Proving the ground-state spin of a dimer of σ-bonded four-orbital ions with six electrons as the hopping varies

The cluster has eight orbitals and six electrons, with model parameters in eV:
- ion A: orbitals σ, a, b and c at ε = 0; U = 4, J = 0.8
- ion B: orbitals σ, a, b and c at ε = −1; U = 4, J = 0.8
Each atom has Σ εᵢnᵢ + U Σ nᵢ↑nᵢ↓, plus Kanamori's (U − 5J/2)nᵢnⱼ − 2J Sᵢ·Sⱼ + J(c†ᵢ↑c†ᵢ↓cⱼ↓cⱼ↑ + h.c.) for each pair of its orbitals. The hopping −t Σσ (c†ᵢσ cⱼσ + h.c.) has t = 1 for A(σ)–B(σ).

Let H(λ) be this Hamiltonian with every hopping multiplied by λ. E(S) is the finite model's lowest energy with six electrons and total spin S. Which spin is lowest at each point of 1.6 ≤ λ ≤ 2.4?

Lower bounds are rounded down, intervals where the spin is proved are rounded inwards, and those that contain a crossing outwards. Percentages come from the printed intervals.

Values on a grid prove nothing in between, but each E is a minimum of functions linear in λ, and so is concave. It therefore lies above the chord through any two lower bounds, between their points, and below the straight line ⟨H(λ)⟩ of any one trial state, whose slope is that state's hopping energy per unit λ. The lower bounds below come from verified Cholesky factorizations (the numbers of multiplets are 1176 for S = 0 and 28 for S = 3; 5.9 s in all), and the lines from the lowest state at each point, rounded upwards.

λ | E(0) ≥ | line above E(0) | E(3) ≥ | line above E(3) | other spins ≥
1.6 | 5.4481 | 7.5178 − 1.2934λ | 5.2721 | 6.8448 − 0.9828λ | 5.4932
2 | 4.8945 | 7.8258 − 1.4655λ | 4.8776 | 6.8555 − 0.9889λ | 4.9927
2.034 | 4.8444 | 7.8504 − 1.4778λ | 4.8439 | 6.8563 − 0.9892λ | 4.9429
2.4 | 4.2820 | 8.098 − 1.5899λ | 4.4813 | 6.8628 − 0.9922λ | 4.3803

The lines above E(3) from λ = 1.6 and 2 meet at λ ≈ 1.7541, at a height of 5.1209. The nearest rival chord, under E(0), is at 5.2348 there and clears both ends too, so S = 3 on that whole interval. Between λ = 2.4 and 2.034, the chord under E(3) minus the line 8.098 − 1.5899λ above E(0) goes from 0.19906 to −0.0202434, which gives S = 0 from 2.4 down to 2.068. The points were chosen one at a time, each near the middle of a long stretch that was still open. Using every interval's chords and the lines from its two ends, they decide this much:

point added | proved | share of the range left open
1.6 and 2.4 | S = 3 on (1.6, 1.971); S = 0 on (2.07, 2.4) | 12%
2 | S = 3 on (1.6, 2.0309); S = 0 on (2.0363, 2.4) | 0.68%
2.034 | S = 3 on (1.6, 2.0342); S = 0 on (2.0354, 2.4) | 0.15%

The septet and the singlet cross somewhere in 2.0342 ≤ λ ≤ 2.0354. At λ = 2.034 their lines' slopes are −0.9892 and −1.4778, so raising λ favours the singlet.